Grand potential of free fermions on the edge-decorated cubic lattice at T = 1/2

The infinite edge-decorated cubic lattice has sites A, B, C and D in each cell (r₁,r₂,r₃). The bonds are A–C, A–C(0,0,−1), B–C, B–C(−1,0,0), C–D, C–D(0,−1,0) and their translates, where a bare letter means cell 0. Spinless fermions hop with the one-particle matrix h, whose elements are −1 on every bond, with site energies 1 on A, B, D and −1 on C measured from the chemical potential. With Boltzmann's constant 1, bound W = 1/4 − T ln 2 − Ω, where Ω is the grand potential per site.

Bounds are rounded outwards (lower ones down, upper ones up), and the gaps between them come from the printed numbers.

Over h's eigenvalues ε, Ω = ⟨ε⟩/2 − T⟨ln 2cosh(ε/2T)⟩. So W is the mean of g(x) = (1/2) ln cosh(√x) over the spectrum of x = h². As a sum of T ln(1 + x/ν²) over Matsubara frequencies ν, g has derivatives of alternating sign. The absolute entries of h map the site weights (4, 4, 7, 4) to (18, 18, 31, 18), at most 9/2 times as much, so x ≤ 81/4. The site energies anticommute with the hopping, so x ≥ 1.

Summing the squares in a row of hᵏ gives the diagonal of h²ᵏ.
At A, B and D, h²: 3×1² = 3; h⁴: 3² + 10×1² = 19; h⁶: 2×8² + 3² + 20×1² = 157; h⁸: 19² + 10×10² + 4×2² + 42×1² = 1419.
At C, h²: 7×1² = 7; h⁴: 7² + 6×1² = 55; h⁶: 6×8² + 7² + 36×1² = 469; h⁸: 55² + 6×14² + 12×2² + 6×1² = 4255.

For k = 0, 1, …, the moments mₖ = ⟨xᵏ⟩ begin 1, 4, 28, 235, 2128, 20269, 200875, 2056408. The means of (81/4 − x)xᵏ begin 65/4, 53, 332, 10523/4, 22823, 838289/4. Those of (x − 1)xᵏ begin 3, 24, 207, 1893, 18141, 180606, and with both factors 147/4, 279, 9195/4, 80769/4.

A Gauss, Radau or Lobatto rule replaces the spectrum by a few weighted nodes with the same moments up to order K, fixing none, one or both ends of x's range as nodes. The others are the roots of a polynomial that is orthogonal under the weight which vanishes at those ends. The rule integrates a Hermite interpolant of g, whose remainder has one sign, so rules with a node at 1 give lower bounds and the others upper bounds.
K = 1: Lobatto gives (65/77) g(1) + (12/77) g(81/4) ≈ 0.1831 + 0.2966, so W ≥ 0.479.
   Gauss gives g(4), so W ≤ 0.663.
K = 2: Radau gives (4/7) g(1) + (3/7) g(8) ≈ 0.124 + 0.458, so W ≥ 0.582.
   Radau gives 0.9565 g(212/65) + (192/4417) g(81/4) ≈ 0.545 + 0.083, so W ≤ 0.628.
K = 3: Lobatto gives 0.5545 g(1) + 0.440433 g(372/49) + 0.005025 g(81/4) ≈ 0.12027 + 0.45502 + 0.00957, so W ≥ 0.5848.
   Gauss, from the roots of 4x² − 41x + 52, gives 0.65444 g((41 − √849)/8) + 0.34556 g((41 + √849)/8) ≈ 0.199111 + 0.392293, so W ≤ 0.5915.
K = 4: Radau, from the roots of 5x² − 79x + 287, gives (37/71) g(1) + 0.3074 g((79 − √501)/10) + 0.1715 g((79 + √501)/10) ≈ 0.1130 + 0.2605 + 0.2137, so W ≥ 0.5872.
   Radau, from the roots of 13792x² − 134153x + 155764, gives 0.62571 g(1.3479) + 0.37257 g(8.3790) + 0.0017216 g(81/4) ≈ 0.1756 + 0.4107 + 0.0033, so W ≤ 0.5896.
K = 5: Lobatto, from the roots of 11801x² − 179047x + 621131, gives 0.517531 g(1) + 0.28189 g(5.3691) + 0.2003216 g(9.803090) + 0.0002569 g(81/4) ≈ 0.112248 + 0.230255 + 0.244367 + 0.000489, so W ≥ 0.58735.
   Gauss, from the roots of 37x³ − 672x² + 3225x − 2779, gives 0.5534351 g(1.097542) + 0.323208 g(6.44250) + 0.123357 g(10.6221) ≈ 0.130203 + 0.299175 + 0.158359, so W ≤ 0.58774.

Gaps are relative to the last row's midpoint, W ≈ 0.588, and K = 9 is skipped.
K | W ≥ | W ≤ | gap/W
6 | 0.58749 | 0.58764 | 0.026%
7 | 0.587505 | 0.587534 | 0.0049%
8 | 0.587516 | 0.587528 | 0.0020%
10 | 0.58751833 | 0.58751928 | 0.00016%
11 | 0.58751840 | 0.58751864 | 4.1×10⁻⁵%
These rules and 14 exact moments took 0.4 s. The high-temperature series begins 1 − 7/6 + 47/18 − 323/45 ≈ −4.733, with growing terms. Over a range of T, K = 8 gives:
T | W ≥ | W ≤
2 | 0.233952 | 0.233953
1 | 0.403580 | 0.403581
1/2 | 0.587516 | 0.587528
1/4 | 0.729018 | 0.729101
1/8 | 0.81337 | 0.81350

The derivatives of ½√x tanh(√x/2T) and of √x alternate too. At K = 11, the first gives the energy −0.5809497 ≤ ⟨H − μN⟩ ≤ −0.5809478 per site, hence for the entropy s = (⟨H − μN⟩ − Ω)/T, 0.2062845 ≤ s ≤ 0.2062889. The second gives −0.6500216 ≤ Ω ≤ −0.6500138 at T = 0.